A sum of squares for an Ising–XXZ model on a star with three arms

Each site has a spin ½ with Pauli matrices X, Y, Z, and a string is a product of these. Enclose the lowest eigenvalue E₀ of
  H = 3Z₁Z₂ + Z₁Z₃ + Z₁Z₄ + X₁X₄ + Y₁Y₄

Bounds are rounded outwards (lower ones down, upper ones up). Percentages come from the rounded numbers as printed.

Giving each term its own lowest eigenvalue, E₀ ≥ −7. The aim is to write the energy as a constant plus squares A†A, whose means cannot be negative. In A†A, two strings with real coefficients leave a cross term only if they commute, and a relative factor i reverses that. Take
  A₁ = 9Z₁ + 6Z₂ + 2Z₃ + 2iY₁X₄ − 2iX₁Y₄
    A₁†A₁ = 129 + 108Z₁Z₂ + 36Z₁Z₃ + 36X₁X₄ + 36Y₁Y₄ + 24Z₂Z₃ − 8Z₁Z₄
Let W = A₁†A₁, and compare it with the energy term by term:
operator | coefficient in W | in 36H
Z₁Z₂ | 108 | 108
Z₁Z₃ | 36 | 36
Z₁Z₄ | −8 | 36
X₁X₄ | 36 | 36
Y₁Y₄ | 36 | 36
Z₂Z₃ | 24 | 0
1 | 129 | 0
So 36H = W − 129 + 44Z₁Z₄ − 24Z₂Z₃. As ⟨W⟩ ≥ 0 and no string's mean exceeds 1 in size, E₀ ≥ (−129 − 44 − 24)/36 = −197/36 ≥ −5.4723.

For an upper bound, take these blocks side by side (unnormalized, with Z = 1 on ↑):
  |↑↑↓⟩ − 4|↓↑↑⟩ on sites 1, 2 and 4, with ⟨Z₁⟩ = ⟨Z₁Z₂⟩ = −15/17, ⟨X₁X₄⟩ = ⟨Y₁Y₄⟩ = −8/17, ⟨Z₁Z₄⟩ = −1
  |↑⟩ on site 3, with ⟨Z₃⟩ = 1
A term's mean is the product of its parts' means in the blocks. This gives ⟨H⟩ = 3·(−15/17) − 15/17 − 1 − 8/17 − 8/17 = −93/17 ≤ −5.4705.

Hence −5.4723 ≤ E₀ ≤ −5.4705, a gap of 0.033% of the trial energy's depth below the spectrum's mean (at 0). Numerically (uncertified) E₀ ≈ −5.47214, so the upper bound has 91% of the slack.